The magnetization curve of the spin-(½, 1, 1) Heisenberg comb with two-spin teeth

Each cell n ∈ ℤ has spins aₙ, bₙ and cₙ of lengths ½, 1 and 1 (ħ = 1), and

H = H₀ − h Sᶻ_total, with H₀ = Σₙ [aₙ·aₙ₊₁ + aₙ·bₙ + bₙ·cₙ].

Bound M, the ground state's Sᶻ per cell, for h ≥ 0.

Bounds on energies, M and h are rounded outwards (lower ones down, upper ones up). Widths come from the printed bounds.

Let e(h) be the ground-state energy per cell. At h = 1.5, the translates of

K = a₁·a₂ + 0.75 a₁·b₁ + 0.25 a₂·b₂ + b₁·c₁ − aᶻ₁ − 0.5 aᶻ₂ − 1.5 bᶻ₁ − 1.5 cᶻ₁

add up to H. The lowest sectors of K begin at −3.518 for total Sᶻ = 0 (26 states), −3.516 for 1 (22), −3.487 for 2 (13) and −3.071 for 3 (5). So e(1.5) ≥ −3.518.

Below, L ≤ e comes in the same way from clusters of up to seven spins, with the best added operator that cancels between translates. These are separate certificates, which are not printed, and L(1.5) = −3.389 improves on the bound from K. A matrix-product state with ⟨H₀⟩ ≤ ε and magnetization m (both rounded safely) gives e ≤ U = ε − hm, rounded up. Reversing all spins shows that M ≥ 0 for h > 0. A ground state at h is a trial state at h′, so (h′ − h)M ≤ U(h) − L(h′), and the best h′ on each side gives the last column. A cluster certificate proves M = 2.5 for h > 3.351.

h | ε | m | U | L | proved M
0 | −2.7392 | 0 | −2.7392 | −2.801 | within ±0.20
0.3 | −2.7184 | 0.1232 | −2.7553 | −2.814 | 0 to 0.34
0.6 | −2.5723 | 0.4287 | −2.8295 | −2.855 | 0.05 to 0.54
0.9 | −2.5288 | 0.5 | −2.9788 | −3 | 0.41 to 0.58
1.2 | −2.5288 | 0.5 | −3.1288 | −3.15 | 0.45 to 0.87
1.5 | −1.9056 | 0.9628 | −3.3498 | −3.389 | 0.66 to 1.25
1.8 | −1.3192 | 1.3177 | −3.691 | −3.722 | 1.00 to 1.54
2.1 | −0.9812 | 1.5 | −4.1312 | −4.153 | 1.36 to 1.64
2.4 | −0.4232 | 1.7388 | −4.5963 | −4.623 | 1.47 to 2.14
2.7 | 0.3943 | 2.0623 | −5.1739 | −5.238 | 1.83 to 2.25
3 | 0.8227 | 2.213 | −5.8163 | −5.878 | 1.98 to 2.35
3.3 | 1.379 | 2.3886 | −6.5033 | −6.519 | 2.10 to 2.49
3.6 | 1.75 | 2.5 | −7.25 | −7.25 | 2.5

The trial states stay at m ≈ 1/2 (1/5 of saturation) from h = 0.9 to 1.2, but with U − L up to 0.0212 there, M is held only loosely. The trial state at h = 0.9 has, averaged over n, ⟨aᶻₙ⟩ = 0.140, ⟨bᶻₙ⟩ = −0.150, ⟨cᶻₙ⟩ = 0.510, ⟨aₙ·aₙ₊₁⟩ = −0.151, ⟨aₙ·bₙ⟩ = −0.824 and ⟨bₙ·cₙ⟩ = −1.554.

At h = 1.2, the rows 0.6 and 1.5 give (−2.855 + 3.1288)/0.6 ≤ M ≤ (−3.1288 + 3.389)/0.3. That interval depends on the cluster (a run of sites in the order a₁, b₁, c₁, a₂, …) as follows. The row a₁…b₂ beats the −3.518 of K on the same cluster, because K has only simple weights and no other added operator.

best of up to three clusters of each length, by the sum of both L | L(0.6) | L(1.5) | M(1.2) | width, as a part of saturation | time
a₁…a₂ | −3.035 | −3.58 | 0.15 to 1.51 | 54% | 0.07 s
a₁…b₂ | −2.983 | −3.499 | 0.24 to 1.24 | 40% | 0.1 s
a₁…c₂ | −2.951 | −3.495 | 0.29 to 1.23 | 38% | 0.3 s
first table (up to 7 spins) | −2.855 | −3.389 | 0.45 to 0.87 | 17% | 2 s

The rounded table can't prove an exactly flat plateau, but it limits how wide one can be. A state of magnetization M has ⟨H₀⟩ ≥ L + hM for every row of the first table. To be a ground state it must lie at or below every trial energy, which is possible only between the fields listed here for chosen values of M.

M | ⟨H₀⟩ ≥ | lowest h | highest h
1/2 | −2.55 | (−2.55 + 2.7184)/(0.5 − 0.1232) ≥ 0.44 | (−1.9056 + 2.55)/(0.9628 − 0.5) ≤ 1.40
3/2 | −1.003 | (−1.003 + 1.3192)/(1.5 − 1.3177) ≥ 1.73 | (−0.4232 + 1.003)/(1.7388 − 1.5) ≤ 2.43